Vibrational levels v = 0 to 9 of ¹²³Sb⁷⁹Br

The ³Σ⁻ state of ¹²³Sb⁷⁹Br, not rotating and with electron spin ignored, is modelled in cm⁻¹ on the whole line by

H = −0.6875 d²/dx² + V, V = 23550y² + 600y³ + 1600y⁴ − 500y⁵, y = 1 − e⁻ˣ < 1.

Here x = 1.4(r − 2.514) for a bond length r in Å, and the reduced mass 48.059 u gives the kinetic coefficient K = 0.6875. V was fitted to CCSD(T)/def2-TZVPP energies from 2.31 to 2.82 Å (rms error 0.8 cm⁻¹ about its unrounded minimum) and made to keep a single well outside that range; the rounded numbers define H.

Enclose the eigenvalues E₀ < … < E₉. Could a single Morse curve have these 10 levels? All claims are about this model, not about experiment.

Bounds, including derived ones and any figure marked "at least", are rounded outwards (lower ones down, upper ones up). Unless stated otherwise, widths and differences come from the printed numbers.

A lower bound on E₉ from a trial function needs one on E₁₀ first. The Morse curve M = 23700(y + 0.0007)² − 7 lies under V, since V − M ≈ 6.988 − 33.18y − 150y² + 600y³ + 1600y⁴ − 500y⁵ is never negative for y ≤ 1 (Sturm's theorem). Its levels, 255.4727(v + ½) − 0.6875(v + ½)² − 7, are lower bounds by the min–max principle: E₀ ≥ 120.5, E₁ ≥ 374.6, E₂ ≥ 627.3, E₃ ≥ 878.7, E₄ ≥ 1128.7, E₅ ≥ 1377.3, E₆ ≥ 1624.5, E₇ ≥ 1870.3, E₈ ≥ 2114.8, E₉ ≥ 2357.9 and E₁₀ ≥ 2599.6.

As trial functions take φ_v = exp(−(185.33 − v)x − 185.7e⁻ˣ) L_v^(370.66 − 2v)(371.4e⁻ˣ), with L a Laguerre polynomial. They are the eigenfunctions of a Morse curve close to 23708(y + 0.0007)², and their mean energies ε and variances σ² are rational. Kato's inequalities, ε − σ²/(β − ε) ≤ E_v ≤ ε + σ²/(ε − α) for E_(v−1) ≤ α < ε < β ≤ E_(v+1), pass each level's best bound so far to its neighbour. Going down, the first step is 2363.86858 − 16.884/(2599.6 − 2363.86858) for E₉. Going up from E₀ ≤ 127.1189, the first step is 380.41416 + 6.0930/253.29526 for E₁.

v | ε | σ² | lower | upper
0 | 127.11887 | 2.467 | 127.1091 | 127.1189
1 | 380.41416 | 6.0930 | 380.3899 | 380.4383
2 | 632.52255 | 7.7592 | 632.4916 | 632.5534
3 | 883.44188 | 7.9297 | 883.4101 | 883.4735
4 | 1133.17000 | 7.1824 | 1133.1410 | 1133.1988
5 | 1381.70477 | 6.2009 | 1381.6796 | 1381.7298
6 | 1629.04410 | 5.7671 | 1629.0206 | 1629.0675
7 | 1875.18589 | 6.7533 | 1875.1583 | 1875.2134
8 | 2120.12807 | 10.115 | 2120.0865 | 2120.1694
9 | 2363.86858 | 16.884 | 2363.7969 | 2363.9379

Lehmann's method uses all functions at once: if (H − λ)(H − 2599.6) is negative on a j-dimensional space, at least j levels lie between λ and 2599.6, and as at most 10 lie below that, E_(10−j) > λ. Take exp(−(176.33 + k)x − 185.7e⁻ˣ) for k = 0, …, N − 1, which span φ₀ to φ₉ at N = 10. With Ritz values from above, the widths for some of the levels, in parts per million of the fundamental (253.3 cm⁻¹), are as follows. The first row is the table above, and the others are taken before rounding. Only the first row's time includes optimizing the exponents.

functions | E₀ | E₁ | E₄ | E₇ | E₈ | E₉ | time
one each | 39 | 190 | 230 | 220 | 330 | 560 | 900 ms
N = 10 | <0.001 | <0.001 | 0.017 | 25 | 52 | 200 | 10 ms
N = 14 | <0.001 | <0.001 | <0.001 | <0.001 | 0.0052 | 1.1 | 20 ms
N = 18 | <0.001 | <0.001 | <0.001 | <0.001 | <0.001 | <0.001 | 20 ms

For v = 3, 4 and 5, ε is provably below E_v (by up to 0.0021), so the mean alone would have been a false upper bound. The best of these enclosures for ¹²³Sb⁷⁹Br, rounded outwards, are:

v | E_v | E_v − 2E_(v−1) + E_(v−2)
0 | [127.10959, 127.10960] | –
1 | [380.40910, 380.40911] | –
2 | [632.52095, 632.52096] | [−1.18768, −1.18764]
3 | [883.44273, 883.44274] | [−1.19009, −1.19005]
4 | [1133.17206, 1133.17207] | [−1.19247, −1.19243]
5 | [1381.70659, 1381.70660] | [−1.19482, −1.19478]
6 | [1629.04400, 1629.04401] | [−1.19714, −1.19710]
7 | [1875.18200, 1875.18201] | [−1.19943, −1.19939]
8 | [2120.11831, 2120.11832] | [−1.20171, −1.20167]
9 | [2363.85069, 2363.85070] | [−1.20395, −1.20391]

A Morse spectrum has equal second differences, so these levels are not one. Extrapolating it from the lowest three gives 36E₂ − 63E₁ + 28E₀ for v = 9. That lies in [2364.0487, 2364.0501], and is too high by at least 0.19 cm⁻¹.

Gaps and ratios use the printed bounds unless stated. Intermediate decimals and uncertified values are each rounded from full precision.